3-state Potts model on the stacked triangular lattice, with J₁, J₂, J₃ and J₄

The infinite stacked triangular lattice consists of the integer points (x, y, z), with metric R² = x² + xy + y² + 2z². Each site has one of 3 colours s, and H = Σ J δ(sᵢ, sⱼ), counting each pair once, with couplings labelled by symmetry class.

class | R² | example | pairs per site
1 | 1 | (0,0,0) to (1,0,0) | 3
2 | 2 | (0,0,0) to (0,0,1) | 1
3 | 3 | (0,0,0) to (1,0,1), Δz = ±1 | 6
4 | 4 | (0,0,0) to (2,0,0) | 3

Bound the ground-state energy per site, E₀, for (J₁, J₂, J₃, J₄) = (12, −11, 3, −12), (4, 1, −1, −1), (−12, 9, 3, 7) and (−10, −11, 3, 6).

With spatial averages P = ⟨δ(sᵢ, sⱼ)⟩, the energy per site is E = 3J₁P₁ + J₂P₂ + 6J₃P₃ + 3J₄P₄. An inequality that holds in every state of a small cluster can be averaged over all the cluster's symmetry images. That makes it a linear constraint on these moments in any configuration, periodic or not. Below, a, b, c, … are the values on a cluster's sites, in order, and brackets give the classes of their pairs. Each step adds a constraint that the last optimum violates, and minimizes E again. The steps were picked from a wider search, with the final certificate known.

For (12, −11, 3, −12), E = 36P₁ − 11P₂ + 18P₃ − 36P₄. Term by term, E ≥ −47 at the moments (P₁, P₂, P₃, P₄) = (0, 1, 0, 1).
On the 5-site cluster a (1,−1,0), b (0,0,0), c (1,0,0), d (2,0,0), e (0,1,0) [ab, ac, bc, be, cd, ce in class 1; ad, ae, de in a further class 3′, with R² = 3; bd in 4], weights 2, 3, 2, −1, 2 give ⟨Σ N²⟩ = 22 + 48P₁ − 6P₄ ≥ 9+9+4, or L₁ = 8P₁ − P₄ ≥ 0. Here N is the total weight of the sites of one colour, and 3 integers with a given sum have the least Σ N² when as equal as possible. It was −1 at the last optimum; now linear programming gives E ≥ −85/2 at (1/8, 1, 0, 1).
On the right triangle a (0,0,0), b (1,0,0), c (0,0,1) [ab in 1; ac in 2; bc in 3], weights −1, 1, 1 give ⟨Σ N²⟩ = 3 − 2P₁ − 2P₂ + 2P₃ ≥ 1, or L₂ = 1 − P₁ − P₂ + P₃ ≥ 0. It was −1/8; now E ≥ −329/8 at (1/8, 7/8, 0, 1).
On a (0,0,0), b (1,0,0), c (2,0,0), d (0,1,1), e (1,1,1) [ab, bc, de in 1; ad, bd, be, ce in 3; ac in 4; ae, cd in a further class 5, with R² = 5], weights 2, 1, −1, 2, 1 give ⟨Σ N²⟩ = 11 + 6P₁ + 12P₃ − 4P₄ ≥ 4+4+1, or L₃ = 1 + 3P₁ + 6P₃ − 2P₄ ≥ 0. It was −5/8; now E ≥ −1939/48 at (1/8, 47/48, 5/48, 1).
On a (0,0,0), b (2,0,0), c (0,1,0), d (1,0,1), e (1,1,1), with [ab] for δ(a, b), add these lines, whose means follow the arrows:
  [ac] + [de] → 2P₁
  [bd] + [be] + [cd] + [ce] → 4P₃
  −[ab] → −P₄
Over 3⁵ states the least sum is 0, so L₄ = 2P₁ + 4P₃ − P₄ ≥ 0. It was −1/3; now E ≥ −313/8 at (1/8, 1, 3/16, 1).
On a (0,0,0), b (1,0,0), c (0,1,0), d (0,0,1), e (1,0,1) [ab, ac, bc, de in 1; ad, be in 2; ae, bd, cd, ce in 3], weights 1, 1, 1, −1, −1 give ⟨Σ N²⟩ = 5 + 8P₁ − 4P₂ − 8P₃ ≥ 1, or L₅ = 1 + 2P₁ − P₂ − 2P₃ ≥ 0. It was −1/8; now E ≥ −38 at (1/6, 1, 1/6, 1).
The certificate is E + 38 = 9L₄ + 9L₅ + 2(1 − P₂) + 27(1 − P₄), in which no term is negative. From above, a search of periodic cells suggests colour 1 at (0,0,0); colour 2 at (1,1,0); otherwise colour 3, with periods (0,0,1), (2,0,0), (0,2,0) (4-site cell). Per cell 2 of 12, 4 of 4, 4 of 24 and 12 of 12 pairs are alike, which matches the optimum, so E₀ = −38.
Relative to the ordering energy (a uniformly random configuration’s energy minus this one’s), 7/3 + 38 = 121/3, the gap went 22%, 11%, 7.7%, 5.9%, 2.8%, 0, and dropping one constraint reopens it to 5.9% (L₄) or 2.8% (L₅). For general couplings the multipliers are (J₁ + 2J₃)/2 on L₄, J₁ − J₃ on L₅, J₃ − J₁ − J₂ on (1 − P₂) and (−J₁ − 2J₃ − 6J₄)/2 on (1 − P₄). Varying J₃ alone, the proof holds for 1 ≤ J₃ ≤ 12.

For (4, 1, −1, −1), E = 12P₁ + P₂ − 6P₃ − 3P₄. With L₁ to L₅, E ≥ −21/4 at (1/8, 0, 5/8, 1).
On (0,0,0), (0,1,0), (1,0,1) [ab in 1; ac, bc in 3], weights 1, 1, −1 give ⟨Σ N²⟩ = 3 + 2P₁ − 4P₃ ≥ 1, or L₆ = 1 + P₁ − 2P₃ ≥ 0. It was −1/8; now E ≥ −39/8 at (1/8, 0, 9/16, 1).
On a (0,0,0), b (1,0,0), c (2,0,0), d (0,1,0), e (1,1,0), f (1,0,1) [ab, ad, bc, bd, be, ce, de in 1; bf in 2; af, cf, df, ef in 3; ae, cd in 3′; ac in 4], weights −1, 1, 2, 1, 2, −1 give ⟨Σ N²⟩ = 12 + 18P₁ − 2P₂ − 8P₃ − 4P₄ ≥ 4+1+1, or L₇ = 3 + 9P₁ − P₂ − 4P₃ − 2P₄ ≥ 0. It was −1/8; now E ≥ −33/7 at (1/7, 0, 4/7, 1).
On a (0,0,0), b (1,0,0), c (2,0,0), d (1,0,1), e (0,1,1), f (1,1,1) [ab, bc, de, df, ef in 1; bd in 2; ad, ae, be, bf, cd, cf in 3; ac in 4; af, ce in 5], weights 1, −1, −2, 1, 1, 2 give ⟨Σ N²⟩ = 12 + 12P₁ − 2P₂ − 14P₃ − 4P₄ ≥ 1+1, or L₈ = 5 + 6P₁ − P₂ − 7P₃ − 2P₄ ≥ 0. It was −1/7; now E ≥ −61/13 at (5/39, 0, 7/13, 1).
On a (2,−1,0), b (0,0,0), c (1,0,0), d (0,1,0), e (1,1,0), f (0,0,1), g (1,1,1) [ac, bc, bd, cd, ce, de in 1; bf, eg in 2; cf, cg, df, dg in 3; ab, ae, be, fg in 3′; ad in 4; af, ag, bg, ef in 5], weights −1, 1, 1, 2, 1, −1, −1 give ⟨Σ N²⟩ = 10 + 14P₁ − 4P₂ − 12P₃ − 4P₄ ≥ 1+1, or L₉ = 4 + 7P₁ − 2P₂ − 6P₃ − 2P₄ ≥ 0. It was −1/3; now E ≥ −35/8 at (1/8, 0, 23/48, 1).
On a (0,0,0), b (1,0,0), c (2,0,0), d (0,1,0), e (1,1,0), add:
  2([ad] + [bd] + [be] + [ce] + [de]) + [ab] + [bc] → 12P₁
  −2[ac] → −2P₄
Over 3⁵ states the least sum is 0, so L₁₀ = 6P₁ − P₄ ≥ 0. It was −1/4; now E ≥ −25/6 at (1/6, 0, 19/36, 1).
On a (2,−1,0), b (0,0,0), c (1,0,0), d (0,1,0), e (1,1,0), f (0,0,1), g (1,0,1), k (1,1,1) [ac, bc, bd, cd, ce, de, fg, gk in 1; bf, cg, ek in 2; ag, bg, cf, ck, df, dg, dk, eg in 3; ab, ae, be, fk in 3′; ad in 4; af, ak, bk, ef in 5], weights −1, 1, 1, 2, 1, −1, −1, −1 give ⟨Σ N²⟩ = 11 + 18P₁ − 6P₂ − 18P₃ − 4P₄ ≥ 1, or L₁₁ = 5 + 9P₁ − 3P₂ − 9P₃ − 2P₄ ≥ 0. It was −1/4; now E ≥ −4 at (1/6, 0, 1/2, 1).
The certificate is E + 4 = L₁₀ + (2/3)L₁₁ + 3P₂ + (2/3)(1 − P₄). Take colour 1 at (0,0,0); colour 2 at (0,1,1); otherwise colour 3, with periods (1,0,1), (1,0,−1), (0,2,0) (4-site cell). Per cell 2 of 12, 0 of 4, 12 of 24 and 12 of 12 pairs are alike, which matches the optimum, so E₀ = −4.
Relative to the ordering energy, 4/3 + 4 = 16/3, the gap went 23%, 16%, 13%, 13%, 7.0%, 3.1%, 0, and dropping one constraint reopens it to 4.7% (L₁₀) or 3.1% (L₁₁). The simpler choice of colour 1 where x − y − z ≡ 0 mod 3; colour 2 for 1; otherwise colour 3 (3-site cell) has moments (0, 0, 1/2, 0), so the certificate's nonzero terms are L₁₁ = 1/2 and 1 − P₄ = 1, and it lies (2/3)·(1/2) + (2/3)·1 = 1 above the lower bound.

For (−12, 9, 3, 7), E = −36P₁ + 9P₂ + 18P₃ + 21P₄. With L₁ to L₁₁, E ≥ −36 at (1, 0, 0, 0).
On (0,0,0), (1,0,0), (2,0,0) [ab, bc in 1; ac in 4], weights 1, −1, 1 give ⟨Σ N²⟩ = 3 − 4P₁ + 2P₄ ≥ 1, or L₁₂ = 1 − 2P₁ + P₄ ≥ 0. It was −1; now E ≥ −18 at (1/2, 0, 0, 0).
On a (0,0,0), b (2,0,0), c (0,2,0), d (1,0,1), e (0,1,1), f (1,1,1) [de, df, ef in 1; ad, ae, bd, bf, ce, cf in 3; ab, ac, bc in 4; af, be, cd in 5], weights 1, 1, 2, −1, 1, 1 give ⟨Σ N²⟩ = 9 − 2P₁ + 8P₃ + 10P₄ ≥ 4+4+1, or L₁₃ = −P₁ + 4P₃ + 5P₄ ≥ 0. It was −1/2; now E ≥ −53/3 at (5/9, 0, 0, 1/9).
On a (0,0,0), b (2,0,0), c (0,2,0), d (1,0,1), e (0,1,1), add:
  −2[de] → −2P₁
  2([bd] + [ce]) + [ad] + [ae] → 6P₃
  2([ab] + [ac] + [bc]) → 6P₄
Over 3⁵ states the least sum is 0, so L₁₄ = −P₁ + 3P₃ + 3P₄ ≥ 0. It was −2/9; now E ≥ −87/5 at (3/5, 0, 0, 1/5).
On a (0,0,0), b (1,0,0), c (0,1,0), d (0,0,1), e (1,0,1), f (0,1,1), add:
  [ab] + [ac] + [bc] + [de] + [df] + [ef] → 6P₁
  2([ad] + [be] + [cf]) → 6P₂
  2([ae] + [af] + [bd] + [bf] + [cd] + [ce]) → 12P₃
Over 3⁶ states the least sum is 4, so L₁₅ = −2 + 3P₁ + 3P₂ + 6P₃ ≥ 0. It was −1/5; now E ≥ −17 at (2/3, 0, 0, 1/3).
The certificate is E + 17 = 21L₁₂ + 2L₁₅ + 3P₂ + 6P₃. Take colour 1 where y + 3z ≡ 0, 1 mod 6; colour 2 for 2, 3; otherwise colour 3 (6-site cell). Per cell 12 of 18, 0 of 6, 0 of 36 and 6 of 18 pairs are alike, which matches the optimum, so E₀ = −17.
Relative to the ordering energy, 4 + 17 = 21, the gap went 90%, 4.8%, 3.2%, 1.9%, 0, and dropping one constraint reopens it to 62% (L₁₂) or 1.9% (L₁₅). As P₁ = 2/3 + (1/3)L₁₅ − P₂ − 2P₃, any configuration within ε of E₀ has 2/3 − (1/3)ε ≤ P₁ ≤ 2/3 + (1/6)ε.

For (−10, −11, 3, 6), E = −30P₁ − 11P₂ + 18P₃ + 18P₄. With L₁ to L₁₅, E ≥ −58/3 at (1/2, 2/3, 1/6, 0).
On a (−1,0,0), b (0,0,0), c (1,0,0), d (0,0,1) [ab, bc in 1; bd in 2; ad, cd in 3; ac in 4], weights 1, −1, 1, 1 give ⟨Σ N²⟩ = 4 − 4P₁ − 2P₂ + 4P₃ + 2P₄ ≥ 1+1, or L₁₆ = 1 − 2P₁ − P₂ + 2P₃ + P₄ ≥ 0. It was −1/3; now E ≥ −17 at (1/2, 1, 1/2, 0).
On a (1,0,−1), b (1,−1,0), c (2,−1,0), d (0,0,0), e (1,0,0), f (2,0,0), g (0,1,0), k (1,1,0), l (2,1,0), m (0,2,0), o (1,0,1), add:
  2([bc] + [bd]) − 2([fl] + [gm] + [kl] + [km]) − 4[ek] − 6([be] + [ce] + [de] + [ef] + [eg]) → −38P₁
  −3([ae] + [eo]) → −6P₂
  2([ab] + [bo]) + [ac] + [ad] + [af] + [ag] + [ak] + [co] + [do] + [fo] + [go] + [ko] → 14P₃
  6([cg] + [cl] + [df] + [dm] + [fm] + [gl]) + 2[bk] → 38P₄
  2([bf] + [bg] + [cd]) − 2([el] + [em] + [fg]) → 0, in class 3′
Over 3¹¹ states the least sum is −16, so L₁₇ = 8 − 19P₁ − 3P₂ + 7P₃ + 19P₄ ≥ 0. It was −1; now E ≥ −148/9 at (5/9, 8/9, 4/9, 1/9).
On a cluster of 11 sites, optimized weights (not listed), checked on all 3¹¹ states, give L₁₈ = 18 − 37P₁ − 9P₂ + 16P₃ + 28P₄ ≥ 0. It was −1/3; now E ≥ −114/7 at (4/7, 6/7, 3/7, 1/7).
On a (0,0,0), b (1,0,0), c (2,0,0), d (0,2,1) [ab, bc in 1; ac in 4; bd in 5; ad, cd in a further class 6, with R² = 6], weights 1, −1, 1, 1 give ⟨Σ N²⟩ = 4 − 4P₁ + 2P₄ − 2P₅ + 4P₆ ≥ 1+1, or 1 − 2P₁ + P₄ − P₅ + 2P₆ ≥ 0. On a (0,0,0), b (1,0,0), c (2,0,0), d (0,0,1), e (1,0,1) [ab, bc, de in 1; ad, be in 2; ae, bd, ce in 3; ac in 4; cd in 6], weights 1, −1, 1, −1, 1 give ⟨Σ N²⟩ = 5 − 6P₁ − 4P₂ + 6P₃ + 2P₄ − 2P₆ ≥ 1, or 2 − 3P₁ − 2P₂ + 3P₃ + P₄ − P₆ ≥ 0. On a (0,0,0), b (1,0,0), c (2,0,0), d (0,1,0), e (0,2,0), f (1,0,1) [ab, ad, bc, bd, de in 1; bf in 2; af, cf, df in 3; be, cd in 3′; ac, ae, ce in 4; ef in 5], weights 1, −1, 1, −1, 1, 1 give ⟨Σ N²⟩ = 6 − 6P₁ − 2P₂ + 2P₃ + 6P₄ − 4P₃′ + 2P₅ ≥ 1+1, or 2 − 3P₁ − P₂ + P₃ + 3P₄ − 2P₃′ + P₅ ≥ 0. On a (2,0,0), b (0,1,0), c (1,1,0), d (2,1,0), e (0,2,0), f (1,0,1), g (1,2,1) [ac, ad, bc, be, cd, ce in 1; af, bf, cf, cg, dg, eg in 3; ab, de in 3′; ae, bd, fg in 4; ag, bg, df, ef in 5], weights 1, 1, −1, 1, 1, 1, 1 give ⟨Σ N²⟩ = 7 − 4P₁ + 4P₃ + 6P₄ + 4P₃′ + 8P₅ ≥ 4+4+1, or −1 − 2P₁ + 2P₃ + 3P₄ + 2P₃′ + 4P₅ ≥ 0. Adding these four with weights 5, 10, 1 and 1 cancels P₃′, P₅ and P₆ and leaves L₁₉ = 26 − 45P₁ − 21P₂ + 33P₃ + 21P₄ ≥ 0. It was −4/7; now E ≥ −193/12 at (31/60, 49/60, 23/60, 1/12).
The certificate is E + 193/12 = (1/24)L₁₇ + (1/3)L₁₈ + (3/8)L₁₉. Take colour 1 at (0,0,0), (2,1,0), (1,2,0), (1,3,0); colour 2 at (1,0,0), (2,0,0), (3,1,0), (0,3,0); otherwise colour 3, with periods (0,0,1), (2,2,0), (−2,4,0) (12-site cell). Per cell 15 of 36, 12 of 12, 30 of 72 and 0 of 36 pairs are alike, and the moments are (5/12, 1, 5/12, 0), so −193/12 ≤ E₀ ≤ −16. The gap, (1/3)·(1/4) = 1/12, comes from L₁₈ = 1/4. The search did not close it.
Relative to the ordering energy, −5/3 + 16 = 43/3, the gap went 23%, 7.0%, 3.1%, 2.0%, 0.58%, and dropping one constraint widens it to 0.63% (L₁₇), 1.0% (L₁₈) or 2.0% (L₁₉). The simpler choice of colour 1 where x − y ≡ 0, 1 mod 6; colour 2 for 2, 3; otherwise colour 3 (6-site cell) has moments (1/3, 1, 1/3, 0), so the certificate's nonzero terms are L₁₇ = 1, L₁₈ = 2 and L₁₉ = 1, and it lies (1/24)·1 + (1/3)·2 + (3/8)·1 = 13/12 above the lower bound.

The searches whose results were kept took 1 s.